Lower bounds from spin-reflection positivity for a complete bipartite graph of 2 and 6 sites in the Hubbard model

The eight sites have one orbital each, and the 12 bonds are 2–3, 1–3, 1–4, 1–5, 1–6, 1–7, 1–8, 2–4, 2–5, 2–6, 2–7 and 2–8. The Hamiltonian is H = −t Σ hᵢⱼ + U Σ nᵢ↑nᵢ↓, where hᵢⱼ = Σσ (c†ᵢσ cⱼσ + h.c.) hops along a bond. Here t = 1 and U = 6, so energies are in units of t.

E(M) is the lowest energy of this finite lattice model with eight electrons and Sᶻ = M, that is, with total spin at least M. We certify these energies and the spin gap.

Bounds are rounded outwards (lower ones down, upper ones up), unless marked ≈. Differences and percentages come from the printed numbers.

Sites 3, 4, 5, 6, 7 and 8 form one sublattice, against two in the other, and we start from half the difference, M = 2. Exchange particles and holes for the down spins, with a sign on one sublattice. A state becomes a 28×28 matrix W, indexed by the occupations a of six up electrons and b of six down holes. H acts as L(W) = TW + WT + D∘W, where T is the spinless hopping, ∘ multiplies entries, and D(a, b) = 36 − 6a·b. The cross term is minus a Gram matrix.

Replacing a Hermitian W by |W| can't raise that term and changes no other, so some lowest state has W₀ ⪰ 0 (Lieb). If W ≻ 0 and L(W) ⪰ eW, then E(2) tr(W₀W) = tr(W₀L(W)) ≥ e tr(W₀W). This matrix form of Barta's bound needs only 28×28 factorizations for 784 amplitudes. The one-electron levels are ±3.464 and 0 (six times). W = 1 has L(W) = 2T, so the lowest six give e ≈ 2×(−3.464) = −6.928. The best determinant found gives −3.30256 and a converged Lanczos vector −3.53418. Errors below are measured from the latter, as shares of the correlation energy between the two, 0.23162.

The matrix exp(−βT) is a projected spin-density-wave state, and multiplying its entries by exp(−gD), a Gutzwiller factor, keeps it positive. With tr W² = 1 and δ = 10⁻⁷ added to the diagonal, the largest e and the Rayleigh quotient bracket E(2) (a dash is below −100):

β | g = 0 | g = 0.05 | g = 0.1 | g = 0.2 | g = 0.3
0.15 | [−4.8, −2.2] | [−5.2, −1.8] | [−5.6, −1.4] | [−6.2, −0.8] | [−6.5, −0.4]
0.3 | [−8.5, −3.09] | [−4.29, −2.88] | [−4.8, −2.4] | [−5.7, −1.5] | [−6.3, −0.9]
0.4 | [−22, −3.10] | [−4.8, −3.16] | [−4.44, −2.88] | [−5.6, −1.9] | [−6.2, −1.1]
0.7 | [–, −2.54] | [−11.2, −3.12] | [−3.98, −3.26] | [−5.4, −2.61] | [−6.3, −1.6]
1.5 | [–, −1.9] | [−16, −2.78] | [−6.8, −3.19] | [−5.5, −2.89] | [−6.4, −1.9]
3 | [–, −1.9] | [−18, −2.75] | [−7.3, −3.17] | [−5.5, −2.90] | [−6.4, −1.9]

The best lower bound here, at β = 0.7 and g = 0.1, errs by 192%, and the best upper bound, at the same point, by 118%. Lanczos vectors grown from W = 1 needn't be positive, so δ is tuned for their lower bounds.

steps | least eigenvalue of W | δ | E(2) ≥ | error | E(2) ≤ | error
4 | 0.05 | 0.03 | −4.10 | 244% | −3.262 | 118%

After 8 Lanczos steps, W's eigenvalues begin 0.890, 0.169, 0.169, 0.169 and 0.169. With δ = 10⁻⁷ it proves −3.53420 ≤ E(2) ≤ −3.53418, in <0.01 s. Other sectors go the same way.

M | size of W | free electrons | E(M) ≥ | E(M) ≤ | E(M) − E(M − 1)
0 | 70 | −6.928 | −3.5342 | −3.5341 | –
1 | 56 | −6.928 | −3.5342 | −3.5341 | [−0.0001, 0.0001]
2 | 28 | −6.928 | −3.5342 | −3.5341 | [−0.0001, 0.0001]
3 | 8 | −6.928 | −2.9653 | −2.9652 | [0.5688, 0.5690]
4 | 1 | 0.000 | 0.0000 | 0.0000 | [2.9652, 2.9653]

So E(2) belongs to a quintet, no state lies more than 0.0001 below it, and the lowest state of higher spin is 0.5688 to 0.5690 above it, against 0.000 for free electrons.